A one-dimensional mixture of four Bose gases and one Fermi gas with contact repulsion

Spinless particles fill an infinite line, with ħ = 1, total density 1 and pair potentials λc δ(x − x′). We bound the ground-state energy per particle, E, at λ = 0.02, 0.1, 1 and 10.

Species | Density | Mass | c with A | c with B | c with C | c with D | c with E
A (boson) | 0.2 | 1 | 4 | 4 | 0 | 3 | 2
B (boson) | 0.5 | 1 | 4 | 3 | 3 | 2 | 3
C (boson) | 0.1 | 1 | 0 | 3 | 8 | 2 | 4
D (boson) | 0.1 | 2 | 3 | 2 | 2 | 4 | 3
E (fermion) | 0.1 | 1 | 2 | 3 | 4 | 3 | –

Bounds on E and e(γ) are rounded outwards (lower ones down, upper ones up). Gaps come from the printed numbers.

A Lieb–Liniger gas of density n, inverse mass μ and coupling g has the energy density μn³e(γ)/2, with γ = g/(μn). Here e rises from γ at weak coupling to π²/3, and is enclosed from its integral equation, at the unrounded γ. The lowest state of any symmetry is bosonic, so this is a lower bound for any set of species that share μ and g. Split H into such pieces, where the μ's of those that hold a species add to at most its 1/mass, and the g's of those that hold a pair to at most its λc. The pieces' energies add to a lower bound. Like fermions never meet, so their coupling counts as ∞.

λ | Piece | n | μ | g | γ | e(γ) ≥ | Energy
0.02 | ABDE | 0.9 | 0.36 | 0.04 | 0.123 | 0.1060 | 0.01391
0.02 | CDE | 0.3 | 0.053 | 0.02 | 1.26 | 0.7593 | 0.00054
0.02 | AB | 0.7 | 0.55 | 0.02 | 0.0519 | 0.04709 | 0.00444
0.02 | AD | 0.3 | 0.086 | 0.02 | 0.775 | 0.5238 | 0.00061
0.02 | CE | 0.2 | 0.13 | 0.06 | 2.31 | 1.152 | 0.00060
0.02 | C | 0.1 | 0.817 | 0.08 | 0.979 | 0.6289 | 0.00026
0.02 | E | 0.1 | 0.457 | ∞ | ∞ | 3.289 | 0.00075
So E ≥ 0.0211. Unused coupling: AB 0.02, BC 0.06, BE 0.02, CD 0.02.
0.1 | ABDE | 0.9 | 0.45 | 0.2 | 0.494 | 0.3621 | 0.05939
0.1 | BCE | 0.7 | 0.15 | 0.026 | 0.248 | 0.1992 | 0.00512
0.1 | CDE | 0.3 | 0.042 | 0.1 | 7.94 | 2.140 | 0.00121
0.1 | AB | 0.7 | 0.4 | 0.0735 | 0.263 | 0.2098 | 0.01439
0.1 | AD | 0.3 | 0.008 | 0.024 | 10.0 | 2.310 | 0.00025
0.1 | CE | 0.2 | 0.358 | 0.274 | 3.83 | 1.548 | 0.00222
0.1 | A | 0.2 | 0.142 | 0.1025 | 3.61 | 1.500 | 0.00085
0.1 | C | 0.1 | 0.45 | 0.4 | 8.89 | 2.225 | 0.00050
So E ≥ 0.0839. Unused coupling: AB 0.1265, AD 0.076, BB 0.0005, BC 0.274, BE 0.074, CD 0.1, DD 0.076.
1 | ABDE | 0.9 | 0.5 | 1.7 | 3.78 | 1.537 | 0.2801
1 | ABE | 0.8 | 0.14 | 0.3 | 2.68 | 1.264 | 0.0453
1 | BCE | 0.7 | 0.095 | 0.27 | 4.06 | 1.596 | 0.0260
1 | AB | 0.7 | 0.265 | 0.73 | 3.94 | 1.571 | 0.0714
1 | CE | 0.2 | 0.265 | 3.73 | 70.4 | 3.110 | 0.0033
1 | A | 0.2 | 0.095 | 1.27 | 66.8 | 3.101 | 0.0012
1 | C | 0.1 | 0.64 | 4 | 62.5 | 3.089 | 0.0010
So E ≥ 0.428. Unused coupling: AB 1.27, AD 1.3, BC 2.73, BD 0.3, BE 0.73, CD 2, DD 2.3, DE 1.3.
10 | ABDE | 0.9 | 0.5 | 11 | 24.4 | 2.814 | 0.5129
10 | ABE | 0.8 | 0.5 | 8.94 | 22.4 | 2.775 | 0.3552
10 | C | 0.1 | 1 | 80 | 800 | 3.273 | 0.0016
So E ≥ 0.869. Unused coupling: AA 20.06, AB 20.06, AD 19, AE 0.06, BB 10.06, BC 30, BD 9, BE 10.06, CD 20, CE 40, DD 29, DE 19.

From above, a group of species shares one Lieb–Liniger wavefunction, with μ averaged over its particles and g over its pairs. Groups that overlap are independent, and add the mean field λc n n′ for each two of their species. Separate domains divide the line; n is then the density inside one, and its energy is weighted by its share.

λ | Group | Domain (share) | n | μ | g | γ | e(γ) ≤ | Energy
0.02 | A | 1 (0.26) | 10/13 | 1 | 0.08 | 0.104 | 0.09048 | 0.00535
0.02 | C | 1 (0.26) | 5/13 | 1 | 0.16 | 0.416 | 0.3133 | 0.00232
0.02 | BD | 2 (0.74) | 30/37 | 11/12 | 0.055 | 0.0740 | 0.06582 | 0.01190
0.02 | E | 2 (0.74) | 5/37 | 1 | ∞ | ∞ | 3.290 | 0.00300
Mean field adds 0.00486, so E ≤ 0.0275.
0.1 | A | 1 (0.28) | 5/7 | 1 | 0.4 | 0.560 | 0.4023 | 0.02053
0.1 | C | 1 (0.28) | 5/14 | 1 | 0.8 | 2.24 | 1.131 | 0.00721
0.1 | BD | 2 (0.72) | 5/6 | 11/12 | 0.275 | 0.360 | 0.2767 | 0.05284
0.1 | E | 2 (0.72) | 5/36 | 1 | ∞ | ∞ | 3.290 | 0.00317
Mean field adds 0.02500, so E ≤ 0.1088.
1 | A | 1 (0.25) | 0.8 | 1 | 4 | 5.00 | 1.7690 | 0.1132
1 | C | 1 (0.25) | 0.4 | 1 | 8 | 20.0 | 2.7243 | 0.0218
1 | BD | 2 (0.6) | 1 | 11/12 | 2.75 | 3.00 | 1.3522 | 0.3719
1 | E | 3 (0.15) | 2/3 | 1 | ∞ | ∞ | 3.2899 | 0.0731
So E ≤ 0.580.
10 | A | 1 (0.24) | 5/6 | 1 | 40 | 48.0 | 3.033 | 0.2106
10 | C | 1 (0.24) | 5/12 | 1 | 80 | 192 | 3.223 | 0.0280
10 | B | 2 (0.55) | 10/11 | 1 | 30 | 33.0 | 2.927 | 0.6048
10 | D | 3 (0.09) | 10/9 | 0.5 | 40 | 72.0 | 3.115 | 0.0961
10 | E | 4 (0.12) | 5/6 | 1 | ∞ | ∞ | 3.290 | 0.1142
So E ≤ 1.054.

Method | λ = 0.02 | λ = 0.1 | λ = 1 | λ = 10
E ≥, pieces of one species (0.04 s per λ) | 0.0099 | 0.0340 | 0.134 | 0.209
E ≥, pieces of up to two species (0.2 s) | 0.0164 | 0.0630 | 0.296 | 0.531
E ≥, pieces of up to three species (0.3 s) | 0.0198 | 0.0796 | 0.401 | 0.770
E ≥, pieces of up to four species (0.3 s) | 0.0211 | 0.0839 | 0.428 | 0.869
E ≥, pieces of up to five species (0.4 s) | 0.0211 | 0.0839 | 0.428 | 0.869
E ≤, all independent | 0.0298 | 0.1331 | 1.125 | 10.110
E ≤, one group | 1.5627 | 1.5627 | 1.563 | 1.563
E ≤, all apart | 0.0556 | 0.1819 | 0.778 | 1.409
E ≤, best grouping | 0.0275 | 0.1088 | 0.580 | 1.054
best gap/upper bound | 23% | 23% | 26% | 18%